Josephson-coupled rotors on a graph of six sites and six bonds

Each site has an angle θᵢ of period 2π, with Lᵢ = −i∂/∂θᵢ and θᵢⱼ = θᵢ − θⱼ. Enclose the lowest eigenvalue E₀ of
  (a) H = L₁² + 2L₂² + L₃² + L₄² + 2L₅² + 2L₆² − 40 cos θ₁₂ − 20 cos θ₂₃ − 20 cos θ₂₄ − 20 cos θ₄₅ − 20 cos θ₄₆ − 20 cos θ₅₆
  (b) H = L₁² + L₂² + L₃² + 3L₄² + 3L₅² + 3L₆² − 16 cos θ₁₂ − 16 cos θ₂₃ − 8 cos θ₂₄ − 8 cos θ₄₅ − 8 cos θ₄₆ − 16 cos θ₅₆
  (c) H = 2L₁² + 2L₂² + 2L₃² + L₄² + L₅² + L₆² − 8 cos θ₁₂ − 8 cos θ₂₃ − 8 cos θ₂₄ − 60 cos θ₄₅ − 20 cos θ₄₆ − 8 cos θ₅₆
  (d) H = L₁² + L₂² + L₃² + 2L₄² + L₅² + 2L₆² − 16 cos θ₁₂ − 16 cos θ₂₃ − 40 cos θ₂₄ − 40 cos θ₄₅ − 16 cos θ₄₆ − 40 cos θ₅₆

Bounds are rounded outwards (lower ones down, upper ones up). Percentages come from the rounded numbers as printed.

(a) For positive ψ, the least value of Hψ/ψ is a lower bound (Barta). Take ln ψ = 2 cos θ₁₂ + cos θ₂₃ + cos θ₂₄ + cos θ₄₅ + cos θ₄₆ + cos θ₅₆. With aᵢⱼ for its coefficients and sᵢ = Σⱼ aᵢⱼ, Lᵢ²ψ/ψ = Σⱼ aᵢⱼ cos θᵢⱼ − (Σⱼ aᵢⱼ sin θᵢⱼ)², and by Cauchy–Schwarz the square is at most sᵢΣⱼ aᵢⱼ sin²θᵢⱼ. The sites have s = 2, 4, 1, 3, 2, 2. For H = Σ CᵢLᵢ² − Σ Jᵢⱼ cos θᵢⱼ, a bond with cosine c then contributes at least −aᵢⱼ(Cᵢsᵢ + Cⱼsⱼ)(1 − c²) − [Jᵢⱼ − aᵢⱼ(Cᵢ + Cⱼ)]c:
  1–2: −20(1 − c²) − 34c ≥ −689/20, at c = 17/20
  2–3: −9(1 − c²) − 17c ≥ −613/36, at c = 17/18
  2–4: −11(1 − c²) − 17c ≥ −773/44, at c = 17/22
  4–5, 4–6: −7(1 − c²) − 17c ≥ −17, at c = 1
  5–6: −8(1 − c²) − 16c ≥ −16, at c = 1
Adding the minima, E₀ ≥ −119.0460.

For an upper bound, take cos¹⁰(θ₁₂/2) cos⁶(θ₂₃/2) cos⁶(θ₂₄/2) cos¹⁰(θ₄₅/2) cos¹⁰(θ₄₆/2). These bonds form a tree, so their angles are independent. A power n has ⟨cos θ⟩ = n/(n + 1), and adds n²/(8n − 4) to ⟨L²⟩ at each end. A bond outside the tree has the product of these means along its path, as the sines average to 0. So ⟨H⟩ = 3·(25/19) + 3·(9/11) + 3·(9/11) + 3·(25/19) + 3·(25/19) − 40·(10/11) − 20·(6/7) − 20·(6/7) − 20·(10/11) − 20·(10/11) − 20·(10/11)·(10/11) ≤ −106.7907.

Hence −119.0460 ≤ E₀ ≤ −106.7907, a gap of 37% of the trial energy's height above the classical minimum (140 − 106.7907 = 33.2093).

(b) Take ln ψ = (3/2) cos θ₁₂ + (3/2) cos θ₂₃ + (1/2) cos θ₂₄ + (1/2) cos θ₄₅ + (1/2) cos θ₄₆ + cos θ₅₆. The sites have s = 3/2, 7/2, 3/2, 3/2, 3/2, 3/2. The bonds give
  1–2, 2–3: −(15/2)(1 − c²) − 13c ≥ −197/15, at c = 13/15
  2–4: −4(1 − c²) − 6c ≥ −25/4, at c = 3/4
  4–5, 4–6: −(9/2)(1 − c²) − 5c ≥ −53/9, at c = 5/9
  5–6: −9(1 − c²) − 10c ≥ −106/9, at c = 5/9
Adding the minima, E₀ ≥ −56.0723.

For an upper bound, take cos⁸(θ₁₂/2) cos⁸(θ₂₃/2) cos⁴(θ₂₄/2) cos⁴(θ₄₅/2) cos⁴(θ₅₆/2). So ⟨H⟩ = 2·(16/15) + 2·(16/15) + 4·(4/7) + 6·(4/7) + 6·(4/7) − 16·(8/9) − 16·(8/9) − 8·(4/5) − 8·(4/5) − 8·(4/5)·(4/5) − 16·(4/5) ≤ −45.7549.

Hence −56.0723 ≤ E₀ ≤ −45.7549, a gap of 39% of the trial energy's height above the classical minimum (72 − 45.7549 = 26.2451).

(c) Take ln ψ = (1/2) cos θ₁₂ + (1/2) cos θ₂₃ + (1/2) cos θ₂₄ + 3 cos θ₄₅ + (3/2) cos θ₄₆ + (1/2) cos θ₅₆. The sites have s = 1/2, 3/2, 1/2, 5, 7/2, 2. The bonds give
  1–2, 2–3: −2(1 − c²) − 6c ≥ −6, at c = 1
  2–4: −4(1 − c²) − (13/2)c ≥ −425/64, at c = 13/16
  4–5: −(51/2)(1 − c²) − 54c ≥ −54, at c = 1
  4–6: −(21/2)(1 − c²) − 17c ≥ −365/21, at c = 17/21
  5–6: −(11/4)(1 − c²) − 7c ≥ −7, at c = 1
Adding the minima, E₀ ≥ −97.0216.

For an upper bound, take cos⁴(θ₁₂/2) cos⁴(θ₂₃/2) cos⁴(θ₂₄/2) cos¹⁶(θ₄₅/2) cos¹⁰(θ₄₆/2). So ⟨H⟩ = 4·(4/7) + 4·(4/7) + 3·(4/7) + 2·(64/31) + 2·(25/19) − 8·(4/5) − 8·(4/5) − 8·(4/5) − 60·(16/17) − 20·(10/11) − 8·(16/17)·(10/11) ≤ −87.6510.

Hence −97.0216 ≤ E₀ ≤ −87.6510, a gap of 38% of the trial energy's height above the classical minimum (112 − 87.651 = 24.349).

(d) Take ln ψ = cos θ₁₂ + (3/2) cos θ₂₃ + (3/2) cos θ₂₄ + (3/2) cos θ₄₅ + (1/2) cos θ₄₆ + 2 cos θ₅₆. The sites have s = 1, 4, 3/2, 7/2, 7/2, 5/2. The bonds give
  1–2: −5(1 − c²) − 14c ≥ −14, at c = 1
  2–3: −(33/4)(1 − c²) − 13c ≥ −1765/132, at c = 26/33
  2–4: −(33/2)(1 − c²) − (71/2)c ≥ −71/2, at c = 1
  4–5: −(63/4)(1 − c²) − (71/2)c ≥ −71/2, at c = 1
  4–6: −6(1 − c²) − 14c ≥ −14, at c = 1
  5–6: −17(1 − c²) − 34c ≥ −34, at c = 1
Adding the minima, E₀ ≥ −146.3713.

For an upper bound, take cos⁸(θ₁₂/2) cos⁸(θ₂₃/2) cos¹⁰(θ₂₄/2) cos¹²(θ₄₅/2) cos¹²(θ₅₆/2). So ⟨H⟩ = 2·(16/15) + 2·(16/15) + 3·(25/19) + 3·(36/23) + 3·(36/23) − 16·(8/9) − 16·(8/9) − 40·(10/11) − 40·(12/13) − 16·(12/13)·(12/13) − 40·(12/13) ≤ −134.6820.

Hence −146.3713 ≤ E₀ ≤ −134.6820, a gap of 35% of the trial energy's height above the classical minimum (168 − 134.682 = 33.318).